Barta's bound for the XXZ model on a 9-site fragment of the triangular lattice

For 9 spins 1/2, H = Σ (−SᵢˣSⱼˣ − SᵢʸSⱼʸ + 2 SᵢᶻSⱼᶻ) over 12 bonds: 1–2, 2–3, 2–4, 3–4, 3–5, 4–5, 5–6, 5–7, 6–7, 6–8, 7–8, 8–9. Bound the lowest energy E with total Sᶻ = 1/2, and the step from E to the lowest energy with Sᶻ = 3/2.

Bounds are rounded outwards (lower ones down, upper ones up) unless marked “about”, and the stars' minima are rounded down. Errors and the step's range come from the printed bounds.

Every exchange element is −1/2, though the graph has odd loops, so E ≥ min Hψ/ψ for any ψ > 0 on the 126 configurations with 4 spins down. If a counts antiparallel bonds, ψ = 1 has Hψ/ψ = 6 − 1.5a. As a is at most 9 and averages 12×2×4×5/(9×8) = 20/3, −7.5 ≤ E ≤ −4.000.

Take ψ = tᵃ with t = 1.38. Exchanging an antiparallel bond's spins adds −½t^(the change in a) to the diagonal energy. The worst configuration at each a:
a | configurations | down spins of the worst | Hψ/ψ
9 | 10 | {1,3,5,8} | −3 − ½(3 + 3t⁻¹ + 3t⁻²) ≥ −6.375
8 | 31 | {2,3,6,8} | −2 − ½(2t + 6) ≥ −6.380
7 | 32 | {1,3,5,6} | −1 − ½(t² + 2t + 4) ≥ −5.333
6 | 30 | {2,3,4,8} | −½(2t³ + t² + 2 + t⁻²) ≥ −4.843
5 | 12 | {1,5,6,7} | 1 − ½(2t³ + 3t²) ≥ −4.485
4 | 7 | {1,6,7,8} | 2 − ½(2t³ + 2t²) ≥ −2.533
3 | 2 | {2,3,4,5} | 3 − ½(2t³ + t²) ≥ −0.581
2 | 2 | {1,2,3,4} | 4 − ½(2t³) ≥ 1.371
So E ≥ −6.380. Raising t worsens the row a = 8, and lowering it a = 9. Numerically, those values of a hold 44% and 41% of the true state's weight.

For comparison, a star of d bonds with Sᶻ = m has its lowest level at −Δ/4 − ½√((d+1)²/4 + (Δ² − 1)m²) if |m| ≤ (d − 1)/2, where Δ = 2 is the zz coupling. Its polarized states, at Δd/4, lie higher. H is half the sum of the stars of 1, 3 and 4 bonds around every site, with the minima −0.5 − 2/4, −0.5 − ½√(2² + 3×1²) and −0.5 − ½√(2.5² + 3×1.5²), so E ≥ ½(−2×1 − 6×1.823 − 2.303) = −7.6205.

The eigenvector certifies −5.58896 ≤ E ≤ −5.58895. Barta's and Rayleigh's bounds, each optimized, with parameters counted after symmetry and errors relative to that upper end:
  tᵃ (1 parameter): −6.379 (14%) and −5.420 (3.0%)
  a factor per bond and site (7 parameters): −5.946 (6.4%) and −5.527 (1.1%)
  + pairs at distance 2 (10 parameters): −5.663 (1.3%) and −5.5853 (0.065%)
  + all pairs (12 parameters): −5.643 (0.97%) and −5.5873 (0.030%)
Rayleigh's best t is about 1.745, and at its unrounded value Barta's bound is about −8.9.

With 3 spins down, such functions give [−5.215, −5.19188]. So by them alone the step lies between −5.215 + 5.5873 = 0.3723 and −5.19188 + 5.643 = 0.45112. That sector's eigenvector certifies [−5.19216, −5.19215], and the two eigenvectors narrow the difference to [0.39679, 0.39681].